Squares of differential operators for a quartic dispersion

(a) On the line, with p = −i d/dx, let H = p⁴ + 4p² + 4x⁴ + 3x². Enclose E₀, the infimum of ⟨H⟩.
(b) As in (a), with H = p⁴ + 4p² + 4x⁴ + 6x².

Bounds are rounded outwards (lower ones down, upper ones up). Gaps and percentages come from the rounded numbers as printed.

(a) H is real, so take ψ real. Products are reduced by parts: ∫fψψ′ = −½∫f′ψ², ∫fψ′ψ″ = −½∫f′ψ′² and ∫fψψ″ = ∫(½f″ψ² − fψ′²).

The squares
  ‖ψ″ + (1/3)ψ‖² = ⟨p⁴ − (2/3)p² + 1/9⟩
  4‖x²ψ − (1/2)ψ‖² = ⟨4x⁴ − 4x² + 1⟩
  (14/3)‖ψ′ + (17/14)xψ‖² = ⟨(14/3)p² + (289/42)x² − 17/3⟩
  (5/42)‖xψ‖² = ⟨(5/42)x²⟩
add up to ⟨H − 41/9⟩, so E₀ ≥ 41/9 > 4.555.

Mixing xψ′ into the squares does better:
  ‖ψ″ + 2x²ψ + 2xψ′ + (4/5)ψ‖² = ⟨p⁴ − (18/5)p² + 4x⁴ − (44/5)x² + 76/25⟩
  (38/5)‖ψ′ + (47/38)xψ‖² = ⟨(38/5)p² + (2209/190)x² − 47/5⟩
  (33/190)‖xψ‖² = ⟨(33/190)x²⟩
These add up to ⟨H − 159/25⟩, so E₀ ≥ 159/25 = 6.36.

The state e^(−2x²/3) has ⟨p⁴⟩ = 4/3, ⟨p²⟩ = 2/3, ⟨x⁴⟩ = 27/64 and ⟨x²⟩ = 3/8, so E₀ ≤ 4/3 + 8/3 + 27/16 + 9/8 = 109/16 < 6.813.

The state (1 + x²/2)e^(−x²) has ⟨p⁴⟩ = 105/83, ⟨p²⟩ = 55/83, ⟨x⁴⟩ = 537/1328 and ⟨x²⟩ = 127/332, so E₀ ≤ 105/83 + 220/83 + 537/332 + 381/332 = 1109/166 < 6.681.

So 6.360 ≤ E₀ ≤ 6.681, a gap of 4.8% of the height above the least value of H's Weyl symbol (6.62). Numerically (uncertified) E₀ ≈ 6.6201. On the same scale the lower bounds 4.555 and 6.360 miss it by 31% and 3.9%, and the upper bounds 6.813 and 6.681 by 2.9% and 0.92%.

(b) The squares
  ‖ψ″ + (1/2)ψ‖² = ⟨p⁴ − p² + 1/4⟩
  4‖x²ψ − (1/2)ψ‖² = ⟨4x⁴ − 4x² + 1⟩
  5‖ψ′ + (7/5)xψ‖² = ⟨5p² + (49/5)x² − 7⟩
  (1/5)‖xψ‖² = ⟨(1/5)x²⟩
add up to ⟨H − 23/4⟩, so E₀ ≥ 23/4 = 5.75.

Mixing xψ′ into the squares does better:
  ‖ψ″ + 2x²ψ + 2xψ′ + ψ‖² = ⟨p⁴ − 4p² + 4x⁴ − 8x² + 3⟩
  8‖ψ′ + (21/16)xψ‖² = ⟨8p² + (441/32)x² − 21/2⟩
  (7/32)‖xψ‖² = ⟨(7/32)x²⟩
These add up to ⟨H − 15/2⟩, so E₀ ≥ 15/2 = 7.5.

The state e^(−3x²/4) has ⟨p⁴⟩ = 27/16, ⟨p²⟩ = 3/4, ⟨x⁴⟩ = 1/3 and ⟨x²⟩ = 1/3, so E₀ ≤ 27/16 + 3 + 4/3 + 2 = 385/48 < 8.03.

The state (1 + x²/2)e^(−x²) has ⟨p⁴⟩ = 105/83, ⟨p²⟩ = 55/83, ⟨x⁴⟩ = 537/1328 and ⟨x²⟩ = 127/332, so E₀ ≤ 105/83 + 220/83 + 537/332 + 381/166 = 2599/332 < 7.83.

So 7.50 ≤ E₀ ≤ 7.83, a gap of 4.2% of the height above the least value of H's Weyl symbol (7.78). Numerically (uncertified) E₀ ≈ 7.780. On the same scale the lower bounds 5.75 and 7.50 miss it by 26% and 3.6%, and the upper bounds 8.03 and 7.83 by 3.2% and 0.64%.